Beyond T2 with three-electron density matrices: HCPH⁻ with C–P at 2 Å, (8e, 7o)

The model geometry is planar Cs, with these bond lengths in Å: C–P 1.70; C–H1 1.13; P–H2 1.47. Angles: H1–C–P 101°, H2–P–C 102°. Dihedral: H1–C–P–H2 180°. From there C–P is set to 2 Å, the pieces moving rigidly. H is the Coulomb Hamiltonian of 8 electrons in the 7 natural orbitals of a ¹A′ CASSCF/cc-pVDZ solution, with 8 inner orbitals (7 a′, 1 a″) kept full. This finite model is defined by its integrals in double precision, and its lower bounds say nothing about the continuum.

Orbitals (Cs labels; main atomic weights):
1 (a′): on C; C 2s 66%, C 2p 21%
2 (a′): σ(P–H2); H2 1s 51%, P 3p 41%
3 (a′): σ(C–P); C 2p 50%, P 3p 47%
4 (a″): π(C–P); P 3p 69%, C 2p 30%
5 (a″): π*(C–P); C 2p 69%, P 3p 30%
6 (a′): σ*(C–P); C 2p 44%, P 3p 41%
7 (a′): σ*(P–H2); P 3p 44%, H2 1s 44%

The determinant Φ with occupations |2222000⟩ lies at −379.6232 hartree. E is H's lowest singlet eigenvalue, in millihartree (mEh) from there, and −E will be called the correlation energy. How much of the gap that the two-electron conditions leave do the four three-electron conditions close, and which of them matter?

Energy bounds are rounded outwards (lower ones down, upper ones up). The gaps and percentages that follow come from the printed numbers, except the last sentence's shares, which are rounded to add up to 100%.

⟨H⟩ is linear in the one- and two-electron density matrices (the moments), so its minimum under conditions that every state obeys is a lower bound, here certified in interval arithmetic. The minimizing moments are called the optimum. With annihilators a, occupations n = a†a and their total N, ⟨B†B⟩ ≥ 0 for any linear combination B of monomials aa (D), a†a† (Q) or a†a (G). For aaa (T1) or a†aa (T2), the three-electron terms cancel in ⟨B†B + BB†⟩ ≥ 0. The moments are spin-invariant, and obey the sum rules ⟨X(N − 8)⟩ = ⟨XS_z⟩ = 0 for X = 1 or a†a.

Full CI (260 ¹A′ functions) gives a state Ψ with the leading weights |2222000⟩ 0.903, |2220200⟩ 0.034, |2211110⟩ 0.025, |2022002⟩ 0.010, |2202020⟩ 0.010, |0222200⟩ 0.0045. Ψ proves E ≤ −86.5790 and is numerically exact, so a lower bound's gap to that is its own slack. With two-electron moments alone:
conditions | E ≥ | gap | gap over −E | seconds
DQG | −94.94 | 8.361 | 9.7% | 0.2
DQG+T1 | −90.27 | 3.691 | 4.3% | 0.3
DQG+T1+T2 | −87.207 | 0.628 | 0.73% | 1.8

T1 and T2 each ask only that a sum of two squares be positive. With three-electron moments as further unknowns, each square can be held positive alone: ⟨B†B⟩ ≥ 0 for B of type aaa (D3) and a†a†a† (Q3), which add up to T1, and a†aa (E3) and a†a†a (F3), which add up to T2. The sum rules, now also with X = a†a†aa, tie the 56 electron triples to the 28 pairs. The unknowns grow from 365 to 3,903, and the new conditions are matrices of these sizes, by spatial symmetry.
operators | a′ | a″
D3, Q3, spin 1/2 | 60 | 52
D3, Q3, spin 3/2 | 15 | 20
E3, F3, spin 1/2 | 185 | 158
E3, F3, spin 3/2 | 75 | 72

Each line below adds some of them to DQG+T1+T2. An eigenvalue is the least value of a condition's mean square over B with coefficients of norm 1, and the last column has those below −10⁻⁵ of the conditions left out, at the optimum found. That optimum is uncertified. Its three-electron moments do not enter ⟨H⟩ and need not be unique, so one violated inequality can sometimes be mended at no cost, even where the whole condition cannot.
added | E ≥ | gap over −E | share of the DQG+T1+T2 gap closed | seconds | eigenvalues
D3 and Q3 | −87.206 | 0.72% | 0.2% | 41 | E3 −0.0055, F3 −0.0059
E3 | −86.7678 | 0.22% | 70% | 46 | Q3 −0.0010, F3 −0.0016
F3 | −86.6284 | 0.057% | 92% | 45 | D3 −0.00044, Q3 −0.00002, E3 −0.00068
E3 and F3 | −86.6029 | 0.028% | 96% | 55 | Q3 −0.00002
all four | −86.6004 | 0.025% | 97% | 60 | –

With D3 and Q3, the optimum violates F3, for example on orbitals 2 [σ(P–H2)], 5 [π*(C–P)] and 6 [σ*(C–P)]. Take B₁ = a†₂↑a†₆↓a₅↓ and B₂ = a†₂↑a†₅↑a₆↑.
rounded mean of | Ψ | optimum
B₁†B₁ = (1−n₂↑)n₅↓(1−n₆↓) = n₅↓ − n₂↑n₅↓ − n₅↓n₆↓ + n₂↑n₅↓n₆↓ | 0.0012 | 0.0011
B₂†B₂ = (1−n₂↑)(1−n₅↑)n₆↑ | 0.0004 | 0.0003
B₁†B₂ = (1−n₂↑)a†₅↑a†₅↓a₆↓a₆↑ | 0.0002 | 0.0013
In the last column the cross term's size exceeds the Cauchy–Schwarz limit √(0.0011×0.0003) = 0.0006. For B = B₁ − B₂, ⟨B†B⟩ = 0.0011 + 0.0003 − 2×0.0013 = −0.0012, against 0.0012 in Ψ. T2 lets this pass, because the optimum's ⟨BB†⟩ is about 0.060, which makes up for it. Imposing this 2×2 block alone gains next to nothing.

With E3, the optimum violates F3, for example on orbitals 1 [on C], 2 [σ(P–H2)] and 4 [π(C–P)]. Take B₁ = a†₁↑a†₄↑a₂↓ and B₂ = a†₁↑a†₂↑a₄↓.
rounded mean of | Ψ | optimum
B₁†B₁ = (1−n₁↑)n₂↓(1−n₄↑) = n₂↓ − n₁↑n₂↓ − n₂↓n₄↑ + n₁↑n₂↓n₄↑ | 0.00027 | 0.00029
B₂†B₂ = (1−n₁↑)(1−n₂↑)n₄↓ | 0.00009 | 0.00009
B₁†B₂ = −(1−n₁↑)a†₂↑a†₂↓a₄↓a₄↑ | −0.00002 | −0.00033
In the last column the cross term's size exceeds the Cauchy–Schwarz limit √(0.00029×0.00009) = 0.00016. For B = B₁ + B₂, ⟨B†B⟩ = 0.00029 + 0.00009 − 2×0.00033 = −0.00028, against 0.00032 in Ψ. T2 lets this pass, because the optimum's ⟨BB†⟩ is about 0.058, which makes up for it. Imposing this 2×2 block alone gains next to nothing.

The optima can be compared with Ψ. In this selection, n with no arrow counts both spins, and S is an orbital's spin.
rounded mean of | Ψ | all four | DQG+T1+T2 | DQG
n₁ | 1.984 | 1.984 | 1.984 | 1.977
n₂ | 1.975 | 1.975 | 1.975 | 1.970
n₃ | 1.945 | 1.945 | 1.942 | 1.932
n₄ | 1.895 | 1.895 | 1.894 | 1.881
n₅ | 0.118 | 0.118 | 0.119 | 0.144
n₆ | 0.056 | 0.056 | 0.059 | 0.066
n₇ | 0.026 | 0.026 | 0.027 | 0.030
a†₅↑a†₅↓a₄↓a₄↑ | −0.182 | −0.182 | −0.181 | −0.195
a†₇↑a†₇↓a₂↓a₂↑ | −0.106 | −0.106 | −0.106 | −0.113
a†₆↑a†₆↓a₃↓a₃↑ | −0.105 | −0.105 | −0.109 | −0.115
S₃·S₆ | −0.019 | −0.019 | −0.018 | −0.022
S₄·S₅ | −0.017 | −0.018 | −0.018 | −0.015

So −86.6004 ≤ E ≤ −86.5790. The three-electron conditions divide the gap by about 0.628/0.0214 = 29, for 33 times the run time. What is left is the sum of the certificate's squares in Ψ. In the one found, before rounding, F3 holds 63%, E3 holds 31% and Q3 holds 6%.